Ising model on the lattice of corner-sharing octahedra, with J₁, J₂ and h

The infinite lattice of corner-sharing octahedra consists of the integer points (x, y, z) with exactly one odd coordinate, with metric R² = x² + y² + z². Each site has a spin σ = ±1, and H = Σ J σᵢσⱼ − Σ h σᵢ, counting each pair once, with couplings labelled by symmetry class.

class | R² | example | pairs per site
1 | 2 | (1,0,0) to (0,1,0) | 4
2 | 4 | (0,1,0) to (2,1,0), ends share 2 class-1 neighbours | 2

Bound the ground-state energy per site, E₀, for (J₁, J₂, h) = (3, 1, 26), (2, 1, 8), (3, 1, 2), (12, 13, 26), (1, −1, 4) and (−3, 1, 1).

With spatial averages M = ⟨σ⟩ and C = ⟨σᵢσⱼ⟩, the energy per site is E = 4J₁C₁ + 2J₂C₂ − hM. An inequality that holds in every state of a small cluster can be averaged over all the cluster's symmetry images. That makes it a linear constraint on these moments in any configuration, periodic or not. Below, a, b, c, … are the values on a cluster's sites, in order, and brackets give the classes of their pairs. Each step adds a constraint that the last optimum violates, and minimizes E again. The steps were picked from a wider search, with the final certificate known.

For (3, 1, 26), E = −26M + 12C₁ + 2C₂. Term by term, E ≥ −40 at the moments (M, C₁, C₂) = (1, −1, −1).
On the pair a (1,0,0), b (0,1,0) [in class 1], L₁ = ⟨(1−a)(1−b)⟩ = 1 − 2M + C₁ ≥ 0. It was −2 at the last optimum; now linear programming gives E ≥ −16 at (1, 1, −1).
On (0,1,0), (2,1,0) [in class 2], L₂ = ⟨(1−a)(1−b)⟩ = 1 − 2M + C₂ ≥ 0. It was −2; now E ≥ −14 at (0, −1, −1).
On the right triangle a (1,0,0), b (0,1,0), c (2,1,0) [ab, ac in class 1; bc in 2], ⟨(a+b+c)²⟩ = 3 + 4C₁ + 2C₂ ≥ 1, as the sum is odd, so L₃ = 1 + 2C₁ + C₂ ≥ 0. It was −2; now E ≥ −40/3 at (1/3, −1/3, −1/3).
On the square a (1,0,0), b (0,1,0), c (2,1,0), d (1,2,0) [ab, ac, bd, cd in 1; ad, bc in 2], ⟨(a+b+c+d−1)²⟩ = 5 − 8M + 8C₁ + 4C₂ ≥ 1, so L₄ = 1 − 2M + 2C₁ + C₂ ≥ 0. It was −2/3; now E ≥ −13 at (1/2, 0, 0).
The certificate is E + 13 = 11L₁ + (3/2)L₂ + (1/2)L₄, in which no term is negative. From above, a search of periodic cells suggests σ = −1 only at (2,1,0), (2,3,0), (0,0,1), (1,2,2), (3,2,2), (0,0,3), with periods (4,0,0), (0,4,0), (0,0,4) (24-site cell). Per cell 48 of 96 and 24 of 48 pairs are antiparallel, which matches the optimum, so E₀ = −13.
Relative to the ordering energy (a uniformly random configuration’s energy minus this one’s), 13, the gap went 208%, 23%, 7.7%, 2.6%, 0, and dropping one constraint reopens it to 85% (L₁), 23% (L₂) or 2.6% (L₄). For general couplings the multipliers are (h − 4J₂)/2 on L₁, (4J₂ + h − 8J₁)/4 on L₂ and (8J₁ + 4J₂ − h)/4 on L₄. Varying h alone, the proof holds for 20 ≤ h ≤ 28. Below 20 the structure is beaten by σ = −1 only where 2x + z ≡ 0 mod 4 (6-site cell), with moments (1/3, −1/3, 1/3). Above 28 it is beaten by σ = +1 everywhere, with moments (1, 1, 1).

For (2, 1, 8), E = −8M + 8C₁ + 2C₂. With L₁ to L₄, E ≥ −6 at (0, −1, 1).
On (1,0,0), (0,1,0), (0,0,1) [all pairs in class 1], (a+b+c)² ≥ 1 gives L₅ = 1 + 3C₁ ≥ 0. It was −2; now E ≥ −14/3 at (1/3, −1/3, 1/3).
The certificate is E + 14/3 = 2L₁ + 2L₄ + (2/3)L₅. Take σ = −1 only where 2x + z ≡ 0 mod 4 (6-site cell). Per cell 16 of 24 and 4 of 12 pairs are antiparallel, which matches the optimum, so E₀ = −14/3.
Relative to the ordering energy, 14/3, the gap went 29%, 0, and dropping one constraint reopens it to 29% (L₁), 29% (L₄) or 29% (L₅). The simpler choice of σ = −1 only where y ≡ 1 mod 2 (3-site cell) has moments (1/3, −1/3, 1), so the certificate's nonzero term is L₄ = 2/3, and it lies 2·(2/3) = 4/3 above the lower bound.

For (3, 1, 2), E = −2M + 12C₁ + 2C₂. With L₁ to L₅, E ≥ −14/3 at (0, −1/3, −1/3).
The certificate is E + 14/3 = L₃ + L₄ + (8/3)L₅. Take σ = −1 only at (0,1,0), (0,3,0), (0,0,1), (1,0,2), (1,2,2), (0,0,3), with periods (2,2,0), (2,−2,0), (2,0,4) (12-site cell). Per cell 32 of 48 and 16 of 24 pairs are antiparallel, which matches the optimum, so E₀ = −14/3.
Relative to the ordering energy, 14/3, dropping one constraint reopens the gap to 14% (L₃), 14% (L₄) or 114% (L₅). As C₂ = −1/3 + L₃ − (2/3)L₅, any configuration within ε of E₀ has −1/3 − (1/4)ε ≤ C₂ ≤ −1/3 + ε.

For (12, 13, 26), E = −26M + 48C₁ + 26C₂. With L₁ to L₅, E ≥ −26 at (0, 0, −1).
The certificate is E + 26 = 11L₃ + 13L₄ + 2(1 + C₂). Take σ = −1 only where x + y − z ≡ 1 mod 4 (6-site cell). Per cell 12 of 24 and 12 of 12 pairs are antiparallel, which matches the optimum, so E₀ = −26.
Relative to the ordering energy, 26, dropping one constraint reopens the gap to 28% (L₃) or 28% (L₄). As M = (1/2)L₃ − (1/2)L₄, any configuration within ε of E₀ has −(1/26)ε ≤ M ≤ (1/22)ε.

For (1, −1, 4), E = −4M + 4C₁ − 2C₂. With L₁ to L₅, E ≥ −14/3 at (1/3, −1/3, 1).
The certificate is E + 14/3 = 2L₁ + (2/3)L₅ + 2(1 − C₂). Take σ = −1 only where y ≡ 1 mod 2 (3-site cell). Per cell 8 of 12 and 0 of 6 pairs are antiparallel, which matches the optimum, so E₀ = −14/3.
Relative to the ordering energy, 14/3, dropping one constraint reopens the gap to 29% (L₁) or 29% (L₅). For general couplings the multipliers are h/2 on L₁, (8J₁ − h)/6 on L₅ and −2J₂ on (1 − C₂). Varying h alone, the proof holds for 0 ≤ h ≤ 8. Above 8 the structure is beaten by σ = +1 everywhere, with moments (1, 1, 1).

For (−3, 1, 1), E = −M − 12C₁ + 2C₂. With L₁ to L₅, E ≥ −14 at (0, 1, −1).
On the sites of L₃, (b+c−a)² ≥ 1 gives L₆ = 1 − 2C₁ + C₂ ≥ 0. It was −2; now E ≥ −11 at (1, 1, 1).
The certificate is E + 11 = (1/2)L₂ + (3/2)L₆ + 9(1 − C₁). Take σ = +1 everywhere. Per cell 0 of 12 and 0 of 6 pairs are antiparallel, which matches the optimum, so E₀ = −11.
Relative to the ordering energy, 11, the gap went 27%, 0, and dropping one constraint reopens it to 27% (L₆). Dropping just L₂ costs nothing. For general couplings the multipliers are h/2 on L₂, (4J₂ − h)/2 on L₆ and h − 4J₁ − 4J₂ on (1 − C₁). Varying h alone, the proof holds for 0 ≤ h ≤ 4.

The searches whose results were kept took 0.7 s.